Exactly solvable pieces for the mixed-spin (1/2, 1) Heisenberg model on a modulated honeycomb lattice, J = (1, 1/2)

Spins 1/2 (A and C sites) and 1 (B sites) sit on an infinite honeycomb lattice with a periodic pattern of couplings. Its 2D cell has six sites (A1 to A3, B, C1, C2), and B(0,−1) is B shifted by (0,−1) cells. Each cell's nine bonds form two symmetry classes:
class 1, J₁ = 1: A1–B, A2–B(0,−1), A3–B (making three-arm stars)
class 2, J₂ = 1/2: A1–C1, A1–C2(1,0), A2–C1, A2–C2, A3–C1(−1,1), A3–C2 (making a connected net)
H = Σ J Sᵢ·Sⱼ counts each bond once, with ħ = 1. Bound the ground-state energy per site, e.

Decimal bounds are rounded outwards (lower ones down, upper ones up). Gaps and percentages come from the printed numbers.

Let cₖ be the mean of ⟨S·S⟩ over class k. The classes have 1/2 and 1 bonds per site, so e = (1/2)c₁ + (1/2)c₂. An operator inequality on a small piece, averaged over its symmetry copies, constrains c₁ and c₂ in any state. Minimizing e under such constraints gives a lower bound. A piece's sites are numbered as listed, and a sum of spins shares its letter with its quantum number.

Single bonds allow −1 ≤ c₁ ≤ 1/2 for spins 1/2 and 1 and −3/4 ≤ c₂ ≤ 1/4 for spins 1/2 and 1/2, so e ≥ −7/8, with the optimum c = (−1, −3/4).

Stars.
(a) On the three-arm star {B, A1, A3, A2(0,1)}, K = S₂+S₃+S₄ and T = S₁+K give S₁·K = (1/2)T(T+1) − (1/2)K(K+1) − 1, with minimum −5/2 at (K, T) = (3/2, 1/2) (next −1 at (1/2, 1/2) and (3/2, 3/2), then 1/2 at (1/2, 3/2)). Its three bonds of class 1 give 3c₁ ≥ −5/2, which the last optimum's −3 violates.
(b) On the three-arm star {A1, C1, C2(1,0), B}, K = S₂+S₃+S₄ and T = S₁+K give S₁·K = (1/2)T(T+1) − (1/2)K(K+1) − 3/8, with minimum −3/2 at (K, T) = (2, 3/2) (next −1 at (1, 1/2), then 0 at (0, 1/2)). Its bonds 1–4 (class 1) and 1–2, 1–3 (class 2) give c₁ + 2c₂ ≥ −3/2, which the last optimum's −5/2 violates.
By (a) and (b), e = (1/12)(3c₁) + (1/4)(c₁ + 2c₂) ≥ −5/24 − 3/8 = −7/12, now at c = (−5/6, −1/3).

Trial states give upper bounds.
Put B, C1 and C2 down and A1, A2 and A3 up in every cell. Then 3 of 3 and 6 of 6 bonds are antiparallel, so c = (−1/2, −1/4) and e ≤ −3/8 = −0.375.
On each antiparallel bond, with i up and j down, now apply exp(−2iθ SˣᵢSʸⱼ), and write s = sin θ, u = cos θ. These gates commute, and a partner of spin S shortens a site's mean spin by u^(2S). Summing 2S over a site's partners gives m = 4 (A1, A2, A3) and 3 (B, C1, C2). With g = uᵐ⁻¹, a gated bond's ⟨S·S⟩ is multiplied by gᵢgⱼ + s(gᵢ + gⱼ):
  c₁ = −(1/2)u⁵ − (1/2)su² − (1/2)su³
  c₂ = −(1/4)u⁵ − (1/4)su² − (1/4)su³
At s = 0.31, c ≈ (−0.6617, −0.3308) and e ≤ −0.4962.
Or isolate the three-arm star {B, A1, A3, A2(0,1)}, repeated in every cell, and leave the other two spins unpolarized. Rotation-averaged ground states make all other bonds vanish. On {B, A1, A3, A2(0,1)}, the levels are those of (a). So e ≤ (−5/2)/6 = −5/12 < −0.4166.

Each row keeps the pieces above it, except in the last column. Gaps run from the exact fractions above to the −0.4962 of the gated state, relative to its magnitude.
pieces added | inequalities kept for these pieces (the strongest for each left side) | e ≥ | gap | e ≥ from these and single bonds
single bonds | 4 | −0.8750 | 76% | −0.8750
stars | 4 | −0.5834 | 18% | −0.5834
Of the inequalities kept in all rows together, two aren't printed above, as no bound in the table needs them.

So −0.5834 ≤ e ≤ −0.4962. The gated state leaves slack 0.5149 in (a) and 0.1767 in (b). Multiplied by 1/12 and 1/4, that is 49% and 51% of the gap of 0.0872. With e ≤ −0.4962, the inequalities above force −0.834 ≤ c₁ ≤ −0.484; −0.508 ≤ c₂ ≤ −0.159.

Varying J₂ alone also uses:
  3c₂ ≥ −5/4, from equal weights on the three-arm star {C1, A1, A2, A3(1,−1)}
The bound is then a broken line:
J₂ | optimal c | e ≥
0 to 1 | (−5/6, −1/3) | −5/12 − (1/3)J₂
1 to 2 | (−2/3, −5/12) | −1/3 − (5/12)J₂